Josephson array at offset charge 1/2 on the zigzag chain: moment bootstrap

On the infinite zigzag chain (short bonds join i to i + 1, and long bonds i to i + 2), each site has a phase θ and an integer charge n = −i∂/∂θ. A site has 2 short bonds and 2 long bonds. With ν = n − 1/2 and θ_ij = θ_i − θ_j,
H = ½ Σ ν_i² − (1/8) Σ_short cos θ_ij − (1/16) Σ_long cos θ_ij.
Bound the ground-state energy per site, e.

Bounds and proved ranges are rounded outwards (lower ends down, upper ends up). Gaps come from the rounded bounds.

A first lower bound is an uncertainty relation. Let C + iS = (1/8) Σ_short exp i(θ − θ_j) + (1/16) Σ_long exp i(θ − θ_j) around a site, so that C² + S² ≤ 9/64. For A = ν − i(0.8)S, A†A ≥ 0 reads ν² ≥ 0.8C − 0.64S². A site's energy is at least ½ν² − ½C ≥ 0.32C² − 0.1C − 0.045, so e ≥ −0.053. Using instead ν² ≥ 1/4 and C ≤ 3/8 gives −1/16.

Trial states give the upper bounds 0.0688 from a mean-field product with ⟨n⟩ = 0.50 and |⟨exp iθ⟩| = 0.59; 0.0638 from a product of clusters of 4 sites; 0.0617, 0.0600, 0.0597 and 0.0597 from matrix-product states of bond dimension 2, 4, 8 and 12.

The bootstrap works with the moments of a large periodic lattice's ground state, which stays a ground state when averaged over the space group, complex conjugation, the global phase and (θ, ν) → (−θ, −ν). Let 1 be a neighbour of site 0 across a short bond and 2 be a neighbour across a long bond, with a prime for another such neighbour, and average over the choices. Products are Weyl-ordered. Then
e = ½⟨ν²⟩ − (1/8)⟨cos(θ₀ − θ₁)⟩ − (1/16)⟨cos(θ₀ − θ₂)⟩.
Minimizing this under constraints that the ground state obeys gives a lower bound. For any operators O, the matrix ⟨O†O′⟩ is positive (positivity), and ⟨[H, O]⟩ = 0 (stationarity). As no O can lower the energy, the matrix G(O, O′) = ½⟨O†[H, O′] + O′†[H, O]⟩ is positive too (stability). For example,
⟨[H, ν₀ exp i(θ₀ − θ₁)]⟩ = −1/16 − (1/16)⟨cos(θ₁ − θ₁′)⟩ − (1/16)⟨cos(θ₁ − θ₂)⟩ − ⟨ν₀ν₁ cos(θ₀ − θ₁)⟩ + ⟨ν₀² cos(θ₀ − θ₁)⟩ + (1/16)⟨cos(2θ₀ − 2θ₁)⟩ + (1/16)⟨cos(2θ₀ − θ₁ − θ₁′)⟩ + (1/16)⟨cos(2θ₀ − θ₁ − θ₂)⟩ = 0
⟨[H, ν₀ exp i(θ₀ − θ₂)]⟩ = −1/32 − (1/8)⟨cos(θ₁ − θ₂)⟩ − (1/32)⟨cos(θ₂ − θ₂′)⟩ − ⟨ν₀ν₂ cos(θ₀ − θ₂)⟩ + ⟨ν₀² cos(θ₀ − θ₂)⟩ + (1/32)⟨cos(2θ₀ − 2θ₂)⟩ + (1/8)⟨cos(2θ₀ − θ₁ − θ₂)⟩ + (1/32)⟨cos(2θ₀ − θ₂ − θ₂′)⟩ = 0
G(ν, ν) = (1/8)⟨cos(θ₀ − θ₁)⟩ + (1/16)⟨cos(θ₀ − θ₂)⟩
G(exp(iθ), exp(iθ)) = 1/2
G(ν exp(iθ), ν exp(iθ)) = 1/8 + (3/2)⟨ν²⟩ + (1/8)⟨cos(θ₀ − θ₁)⟩ + (1/16)⟨cos(θ₀ − θ₂)⟩
G(exp(iθ), ν exp(iθ)) = 1/4 + ⟨ν²⟩

The first rung is positivity for the operators 1, ν₀, and ν_j and exp ±iθ_0j for the 4 neighbours j of site 0. Later rungs add stationarity and stability, which grow with the moments in use, and these groups of operators (not counting any that the first rung has):
phases (29 operators): exp iθ within seven steps
far (42 operators): ν and exp iθ_ij on bonds with an end within two steps
two-step (20 operators): exp iθ_ik for two-step paths ijk that contain site 0
doubles (44 operators): exp 2iθ_ij on bonds at site 0, and exp ±i(θ_ji + θ_jk) for paths ijk that contain site 0
kicks (26 operators): exp iθ_i times 1, ν_i, ν_j or exp iθ_ij on the same bonds
currents (16 operators): ν_i exp ±iθ_ij there
integers: ⟨O†N(N − 1)O′⟩ is positive for phase factors O, as N = n₀ or n₀ + n_j is a whole number
Each dual certificate is checked in interval arithmetic. Its residual is controlled by a priori bounds from ⟨ν²⟩ ≤ 0.63, which holds because e is at most the energy of n = 0.

Each row keeps the earlier constraints. Where there was a choice, the first column shows the gap that each candidate would leave, and the best was taken. Gaps to 0.0597 are relative to the best trial state's gain over the state n = 0, which is 1/8 − 0.0597 = 0.0653.
gap if added | added | moments | largest matrix | e ≥ | gap | seconds (other candidates excluded)
– | first rung | 15 | 14 | −0.0327 | 142% | 0.02
phases 142%, far 137%, two-step 132%, doubles 121%, kicks 115%, currents 116%, integers 74%, stationarity 142%, stability 142% | integers | 89 | 14 | 0.0115 | 74% | 0.02
phases 74%, far 69%, two-step 67%, doubles 53%, kicks 28%, currents 28%, stationarity 73%, stability 74% | kicks | 107 | 26 | 0.0412 | 28% | 0.04
phases 21%, far 28%, two-step 28%, doubles 28%, currents 21%, stationarity 25%, stability 27% | currents | 111 | 30 | 0.0458 | 21% | 0.04
phases 14%, far 17%, two-step 16%, doubles 19%, stationarity 21%, stability 21% | phases | 183 | 50 | 0.0504 | 14% | 0.08
far 14%, two-step 14%, doubles 14%, stationarity 14%, stability 14% | two-step | 363 | 50 | 0.0508 | 14% | 0.2
far 14%, doubles 13%, stationarity 13%, stability 14% | doubles | 541 | 94 | 0.0512 | 13% | 0.5
far 13%, stationarity 12%, stability 13% | stationarity | 541 | 94 | 0.0516 | 12% | 0.6
far 12%, stability 12% | stability | 948 | 94 | 0.0517 | 12% | 3
– | far | 1246 | 130 | 0.0519 | 12% | 5
The last rung has 132 stationarity equations. Its gap is 110% without integers, 14% without currents, 13% without doubles, 13% without kicks, 13% without two-step, 13% without stationarity and still 12% without any one of phases, stability or far.

Some optimal moments of the first and last rungs follow. They are uncertified, and quantities at an optimum use their unrounded values. Extremizing a moment on the last rung, with the energy held below the best trial state's, proves a range for it. A dash marks a first-rung moment that isn't in e, or a range that wasn't calculated.
moment | first rung | last rung | proved range
⟨ν²⟩ | 0.059 | 0.266 | 0.256 to 0.292
⟨cos(θ₀ − θ₁)⟩ | 0.34 | 0.45 | 0.35 to 0.48
⟨cos(θ₀ − θ₂)⟩ | 0.32 | 0.40 | 0.27 to 0.46
⟨ν₀ν₁⟩ | – | −0.065 | –
⟨cos(2θ₀ − 2θ₁)⟩ | – | 0.019 | –
At the last optimum, G(exp(iθ), ν exp(iθ))² ≤ G(exp(iθ), exp(iθ)) G(ν exp(iθ), ν exp(iθ)) reads 0.516² ≤ 0.500 × 0.605. In all, 0.0519 ≤ e ≤ 0.0597.

With integers, kicks, currents, phases and two-step added, at other Josephson couplings:
factor | e ≥ | trial state's e | ⟨ν²⟩
1/4 | 0.1082 | 0.1108 | 0.249 to 0.261
1/2 | 0.0903 | 0.0951 | 0.249 to 0.278
2 | −0.042 | −0.024 | 0.25 to 0.42
4 | −0.259 | −0.229 | 0.29 to 0.63